Is there a gap in a qutrit chain with the moves 012 ↔ 021 and 120 ↔ 210?

Each site of an infinite chain has the states |0⟩, |1⟩, |2⟩, and H = Σhᵢ, where hᵢ acts on 3 consecutive sites as P₁ + P₂ + (1/2)P₃, with orthogonal projectors on
P₁: |012⟩ − 2|021⟩
P₂: |120⟩ + 2|210⟩
P₃: the span of |201⟩, |222⟩
Bound Δ, the infimum of the positive spectrum over all finite defects and domain walls between zero-energy states.

All bounds are rounded outwards (lower ones down, upper ones up). The percentage width comes from the printed bounds.

The moves conserve the counts N(1) and N(2). Up to period 3, the repeating patterns on which no term acts are 0, 1, 01, 02, 12, 001, 002, 011, 022, 112 and 122.

Upper bounds. H maps a finite defect in such patterns only to other shapes and positions of it, and any positive level among these is at least Δ. A search of thousands of defects for low levels gave these examples:
- …111 20 111… and …111 210 111… form a closed class, which stays in place. On it 10H = [[7,4], [4,8]]. Here the lowest level is (15 − √65)/20 ≤ 0.3469.
- …000 2212 000… and …000 2221 000… form a closed class, which stays in place. On it 10H = [[2,4], [4,13]]. Here the lowest level is (15 − √185)/20 ≤ 0.06993.
- …000 12212 000…, …000 21212 000…, …000 12221 000… and …000 21221 000… form a closed class, which stays in place. On it 10H = [[4,−4,4,0], [−4,10,0,4], [4,0,15,−4], [0,4,−4,16]]. Here the lowest level is at most 0.05708, a root of 50x³ − 175x² + 150x − 8.

On 4 sites, h₁+h₂ splits the strings on which it acts into connected classes:
0012 0021 (and 7 more with this spectrum): [[1,−2], [−2,4]]/5, eigenvalues 0, 1
0120 0210: [[2,0], [0,8]]/5, eigenvalues 2/5, 8/5
0201 (and 7 more with this spectrum): 1/2
1201 2101 (and 1 more with this spectrum): [[7,4], [4,8]]/10, characteristic polynomial 10x² − 15x + 4, eigenvalues (15 − √65)/20, (15 + √65)/20
2222: 1

On 5 sites, h₁+h₂+h₃ has these classes:
00012 00021 (and 23 more with this spectrum): [[1,−2], [−2,4]]/5, eigenvalues 0, 1
00120 00210 (and 3 more with this spectrum): [[2,0], [0,8]]/5, eigenvalues 2/5, 8/5
00201 (and 27 more with this spectrum): 1/2
01120 01210 02110 (and 1 more with this spectrum): [[1,2,0], [2,5,−2], [0,−2,4]]/5, eigenvalues 0, 3/5, 7/5
01201 02101 (and 1 more with this spectrum): [[9,0], [0,16]]/10, eigenvalues 9/10, 8/5
01222 02122 (and 8 more with this spectrum): [[7,−4], [−4,8]]/10, characteristic polynomial 10x² − 15x + 4, eigenvalues (15 − √65)/20, (15 + √65)/20
02222 (and 4 more with this spectrum): 1
12012 12021 21012 21021: [[9,−4,4,0], [−4,10,0,4], [4,0,10,−4], [0,4,−4,16]]/10, characteristic polynomial (x − 1)(50x³ − 175x² + 165x − 32), eigenvalues 0.261, 1, 1.21, 2.03
22120 22210: [[2,4], [4,13]]/10, characteristic polynomial 10x² − 15x + 1, eigenvalues (15 − √185)/20, (15 + √185)/20
22222: 3/2

Lower bounds. Let εₘ be the least nonzero level of m consecutive terms with open ends. Terms more than 2 apart commute, so their products are ≥ 0, and ‖h‖ ≤ 1. Squaring the block and adding its translates, as Knabe did, then gives Δ ≥ (mεₘ − 2²)/(m − 2), which no length below makes positive. More flexibly, a semidefinite program makes Σᵢⱼhᵢhⱼ/(m − |i − j|) − γΣhᵢ/m + Y⊗1 − 1⊗Y ≥ 0 on the block, where Y acts on the excited states of m − 1 terms, within each class of strings that they connect. Over all translates Y cancels and only distant products are missing, so H² ≥ γH and Δ ≥ γ.
m | largest matrix | εₘ ≥ | in the class of | unknowns in Y | γ | seconds
3 | 4 | 0.0699 | 22120 | 26 | fails (≈ −0.098) | 0.04
4 | 4 | 0.0699 | 022120 | 122 | none | 0.09
5 | 6 | 0.0570 | 0122120 | 493 | 0.0492 | 3

What mattered at m = 5. Each version of that inequality is limited by a worst block state (uncertified), whose products at distance 0, 1, … add up to about the best γ, in units of its energy. With Y = 0 it has 22, 17, 36, 11, 14% of its energy on successive terms (averaged over degenerate states), whereas Y forces equal shares.
version | % of its energy in the leading parts of h | products by distance | γ
Y = 0 | P₃: 62, P₂: 38 | 0.692, ≈0, −1.026, ≈0, ≈0 | none
no products beyond distance 2 | P₃: 66, P₂: 27, P₁: 7 | 0.667, ≈0, −0.667 | none
full | P₃: 69, P₂: 27, P₁: 4 | 0.6530, −0.0219, −0.6032, ≈0, 0.0214 | 0.0492

So 0.0492 ≤ Δ ≤ 0.05708, a width of 14% of the upper bound.